Proving Temple's hypothesis for ¹Σ⁺, ³Σ⁺ and ³Π in LiH₃⁴⁺ (line, R = 2.5 bohr)

Two electrons move in the continuum around fixed nuclei: Li, H(1), H(2) and H(3) lie on a line in that order, with spacing R, where R = 2.5. In atomic units Ĥ = h₁ + h₂ + 1/r₁₂, with h = −∇²/2 − 3/r_Li − 1/r_H(1) − 1/r_H(2) − 1/r_H(3). Energies omit the nuclear repulsion, 2·1/2.5 + 3/2.5 + 1/5 + 3/5 + 3/7.5 = 3.2. The point group is C∞v, of whose rotations about the z axis only multiples of 45° are used to sort the states. In each of the sectors ¹Σ⁺ (totally symmetric), ³Σ⁺ and ³Π (transforming like x), the levels are E₀ ≤ E₁ ≤ …, with each multiplet counted once. How much repulsion must a bound on E₁ keep for Temple's inequality to bound E₀?

Bounds are rounded outwards (lower ones and ρ down, upper ones up). Gaps and widths come from the printed numbers, and the gaps are rounded up.

For a normalized ψ of K symmetrized correlated Gaussians, λ = ⟨Ĥ⟩ is an upper bound and r = (Ĥ − λ)ψ is the residual. If λ < ρ ≤ E₁, then (Ĥ − E₀)(Ĥ − ρ) ≥ 0, which gives Temple's E₀ ≥ λ − ‖r‖²/(ρ − λ). Even with half its kinetic energy, h is certified to stay above −11.8. So with T the electrons' kinetic energy and any s > 0, Ĥ + c ≥ (T + s)/2 for c = 23.6 + s/2. Dividing the product by Ĥ + c discounts the residual's short wavelengths, and gives the weighted bound E₀ ≥ λ − μ(ρ + c)/(ρ − λ) for a certified μ ≥ 2⟨r|(T + s)⁻¹|r⟩. Both norms are rounded up far enough to cover the rounding of λ.

The states of h below −0.76 are counted by the eigenvalues above 1 of its Birman–Schwinger kernel. Expanding that in 2024 Sturmians, with a bound on the rest, shows that eigenvalue number 30 is at most 0.992, so there are only 29: 11×σ + 6×π + 2×δ + φ. Gaussian orbitals |i⟩ approximate those, and 6×σ + 2×π more, marked °, allow for correlation. Bounds on their residuals prove h ≥ Σ eᵢ|i⟩⟨i| − 0.76(1 − P), where P projects on all 39. These are the main ones used below, with their radius about the centre of charge, their mean inverse distance from each kind of centre (which shows where they sit) and their e:

orbital | √⟨r²⟩ | ⟨1/r_Li⟩ | ⟨1/r_H(1)⟩ | ⟨1/r_H(2)⟩ | ⟨1/r_H(3)⟩ | e
1σ | 2.55 | 3.01 | 0.40 | 0.20 | 0.13 | −5.251
2σ | 1.55 | 0.54 | 1.03 | 0.36 | 0.19 | −2.325
3σ | 2.76 | 0.33 | 0.45 | 0.92 | 0.37 | −1.892
1π | 2.81 | 0.75 | 0.40 | 0.21 | 0.14 | −1.841
4σ | 3.7 | 0.78 | 0.29 | 0.17 | 0.12 | −1.699
5σ | 3.2 | 0.47 | 0.60 | 0.45 | 0.45 | −1.599
2π | 2.8 | 0.36 | 0.47 | 0.35 | 0.20 | −1.361
7σ | 3.5 | 0.33 | 0.39 | 0.35 | 0.21 | −1.195
3π | 3.9 | 0.27 | 0.32 | 0.38 | 0.29 | −1.097
4π | 4.6 | 0.36 | 0.27 | 0.18 | 0.13 | −1.012
8σ | 4.4 | 0.27 | 0.30 | 0.30 | 0.25 | −0.975
5π | 4.9 | 0.24 | 0.28 | 0.27 | 0.24 | −0.867
6π | 5.0 | 0.24 | 0.25 | 0.24 | 0.23 | −0.809
8π° | 3.2 | 1.39 | 0.38 | 0.20 | 0.14 | −0.203

Without repulsion a configuration has its bare energy, the sum of its e. A state with an electron outside P is only known to lie above −5.251 − 0.76 = −6.011, a ceiling on every bound from these orbitals. Bazley's projection restores part of the repulsion: by Cauchy–Schwarz, 1/r₁₂ is at least the operator that is (Q r₁₂ Q)⁻¹ on a set Q of configurations and 0 elsewhere, so that replacement lowers every level. A bound is set either by an eigenvalue of the matrix inside Q or by something left outside. Q starts from the lowest two configurations. Each later step adds the lowest one outside if that holds the bound down, and otherwise the one that gains most at that step. The first few give a certificate: with their bare energies D on a diagonal and a rounded matrix M ≥ Q r₁₂ Q, completing squares in D + M⁻¹ − x leaves as many negative ones as there are eigenvalues below x. That is done with the exact M⁻¹ and shown rounded, without terms under 0.0005, and rounding M and x can leave it a little below the table's row for the same configurations. The conclusions use each table's last row, and not these short certificates. Each table also shows how far below λ the two bounds on E₀ fall with that ρ, rounded up.

¹Σ⁺ has 17·18/2 (σ⊗σ) + 8·9/2 (π⊗π) + 2·3/2 (δ⊗δ) + 1·2/2 (φ⊗φ) = 193 configurations. With K = 128 (14 s), λ = −8.75195503, ‖r‖² = 0.393, s = 5, c = 26.1 and μ = 8.25×10⁻⁷.

added to Q | its bare energy | ρ set by | ρ | ρ − λ | Temple gap | weighted gap
nothing |  | 1σ 2σ | −7.576 | 1.17595503 | 0.335 | 0.00001300
(1σ)² | −5.251 − 5.251 = −10.502 | 1σ 2σ | −7.576 | 1.17595503 | 0.335 | 0.00001300
1σ 2σ | −5.251 − 2.325 = −7.576 | Q's matrix | −7.150 | 1.60195503 | 0.246 | 0.00000976
1σ 7σ | −5.251 − 1.195 = −6.446 | Q's matrix | −7.147 | 1.60495503 | 0.245 | 0.00000975
1σ 5σ | −5.251 − 1.599 = −6.850 | Q's matrix | −7.144 | 1.60795503 | 0.245 | 0.00000973
2σ 4σ | −2.325 − 1.699 = −4.024 | 1σ 3σ | −7.143 | 1.60895503 | 0.245 | 0.00000973
1σ 3σ | −5.251 − 1.892 = −7.143 | Q's matrix | −7.143 | 1.60895503 | 0.245 | 0.00000973
all 193 |  | Q's matrix | −7.130 | 1.62195503 | 0.243 | 0.00000965

Dropping the repulsion already gives ρ > λ. For the first three, with x = −7.148:

rows of M | rows of M⁻¹, to four decimals | diagonal of D + M⁻¹ − x
0.729  −0.106  −0.058 | 1.3831  0.0648  0.0245 | −1.9709
−0.106  2.371  −0.284 | 0.0648  0.4284  0.0311 | 0.0004
−0.058  −0.284  4.030 | 0.0245  0.0311  0.2507 | 0.9527

The quadratic form is about −1.971(v₁ − 0.033v₂ − 0.012v₃)² + 0.953(v₃ + 0.034v₂)² + 0.0014v₂². Outside Q nothing is below 1σ 3σ at −7.143, so E₁ ≥ −7.148, against the table's −7.147.

³Σ⁺ has 17·16/2 (σ⊗σ) + 8·7/2 (π⊗π) + 2·1/2 (δ⊗δ) = 165 configurations. With K = 256 (54 s), λ = −7.124034, ‖r‖² = 0.331, s = 5, c = 26.1 and μ = 4.36×10⁻⁶.

added to Q | its bare energy | ρ set by | ρ | ρ − λ | Temple gap | weighted gap
nothing |  | 1σ 3σ | −7.143 | −0.018966 | no bound | no bound
1σ 2σ | −5.251 − 2.325 = −7.576 | 1σ 3σ | −7.143 | −0.018966 | no bound | no bound
1σ 3σ | −5.251 − 1.892 = −7.143 | 1σ 4σ | −6.950 | 0.174034 | 1.91 | 0.000480
1σ 4σ | −5.251 − 1.699 = −6.950 | Q's matrix | −6.889 | 0.235034 | 1.41 | 0.000357
1σ 5σ | −5.251 − 1.599 = −6.850 | Q's matrix | −6.885 | 0.239034 | 1.39 | 0.000351
1σ 7σ | −5.251 − 1.195 = −6.446 | Q's matrix | −6.884 | 0.240034 | 1.38 | 0.000350
1σ 8σ | −5.251 − 0.975 = −6.226 | Q's matrix | −6.882 | 0.242034 | 1.37 | 0.000347
all 165 |  | Q's matrix | −6.877 | 0.247034 | 1.34 | 0.000340

In this order it takes two configurations to lift ρ above λ. For the first three, with x = −6.89:

rows of M | rows of M⁻¹, to four decimals | diagonal of D + M⁻¹ − x
2.403  −0.713  −0.072 | 0.4374  0.0699  0.0183 | −0.2486
−0.713  4.472  −0.049 | 0.0699  0.2349  0.0087 | −0.0181
−0.072  −0.049  1.905 | 0.0183  0.0087  0.5259 | 0.4659

The quadratic form is about 0.466(v₃ + 0.039v₁ + 0.019v₂)² − 0.249(v₁ − 0.279v₂)² + 0.0011v₂². Outside Q nothing is below 1σ 5σ at −6.850, so E₁ ≥ −6.89, against the table's −6.889.

³Π has 17·8 (σ⊗π) + 8·2 (π⊗δ) + 2·1 (δ⊗φ) = 154 configurations. With K = 256 (85 s), λ = −6.48506, ‖r‖² = 0.445, s = 5, c = 26.1 and μ = 1.21×10⁻⁵. This ψ also reaches ³Φ, which Bazley's bound puts above −6.011.

added to Q | its bare energy | ρ set by | ρ | ρ − λ | Temple gap | weighted gap
nothing |  | 1σ 2π | −6.612 | −0.12694 | no bound | no bound
1σ 1π | −5.251 − 1.841 = −7.092 | Q's matrix | −6.534 | −0.04894 | no bound | no bound
1σ 2π | −5.251 − 1.361 = −6.612 | 1σ 3π | −6.348 | 0.13706 | 3.25 | 0.00175
1σ 3π | −5.251 − 1.097 = −6.348 | Q's matrix | −6.308 | 0.17706 | 2.52 | 0.00136
1σ 8π° | −5.251 − 0.203 = −5.454 | Q's matrix | −6.305 | 0.18006 | 2.48 | 0.00134
1σ 6π | −5.251 − 0.809 = −6.060 | Q's matrix | −6.302 | 0.18306 | 2.44 | 0.00131
1σ 5π | −5.251 − 0.867 = −6.118 | Q's matrix | −6.302 | 0.18306 | 2.44 | 0.00131
all 154 |  | Q's matrix | −6.296 | 0.18906 | 2.36 | 0.00127

In this order it takes two configurations to lift ρ above λ. For the first three, with x = −6.309:

rows of M | rows of M⁻¹, to four decimals | diagonal of D + M⁻¹ − x
1.792  −0.417  −0.057 | 0.5762  0.0749  0.0236 | −0.2068
−0.417  3.559  −1.110 | 0.0749  0.3120  0.0713 | 0.0090
−0.057  −1.110  4.918 | 0.0236  0.0713  0.2197 | 0.1807

The quadratic form is about −0.207(v₁ − 0.362v₂ − 0.114v₃)² + 0.183(v₃ + 0.435v₂)² + 0.0013v₂². Outside Q nothing is below 1σ 4π at −6.263, so E₁ ≥ −6.309, against the table's −6.308.

Below, E₀ is enclosed by λ and the smallest gap. Separate Ritz calculations bound E₁ from above. The width of E₀'s enclosure is given relative to the ionization energy (the ion's ground energy, from a separate trial function, less this level's upper bound: −5.235 + 8.751 = 3.516 for ¹Σ⁺, −5.235 + 7.124 = 1.889 for ³Σ⁺, −5.235 + 6.485 = 1.250 for ³Π).

sector | leading configurations of E₀ → E₁ (uncertified) | E₀ | width | E₁ | E₁ − E₀
¹Σ⁺ | (1σ)² (96%) → 1σ 2σ (82%) | [−8.75196468, −8.75195503] | 0.00027% | [−7.13, −7.106] | [1.621, 1.646]
³Σ⁺ | 1σ 2σ (88%) → 1σ 3σ (78%) | [−7.124374, −7.124034] | 0.018% | [−6.877, −6.856] | [0.247, 0.269]
³Π | 1σ 1π (80%) → 1σ 2π (65%) | [−6.48633, −6.48506] | 0.10% | [−6.296, −6.272] | [0.189, 0.215]

The second Ritz value of ψ's Gaussians, −7.063 in ¹Σ⁺, is above E₁ and would be a false ρ. The lowest triplet is ³Σ⁺, as the same methods give ³Π ≥ −6.48633, ³Δ ≥ −6.066 and at least −6.011 in every other sector.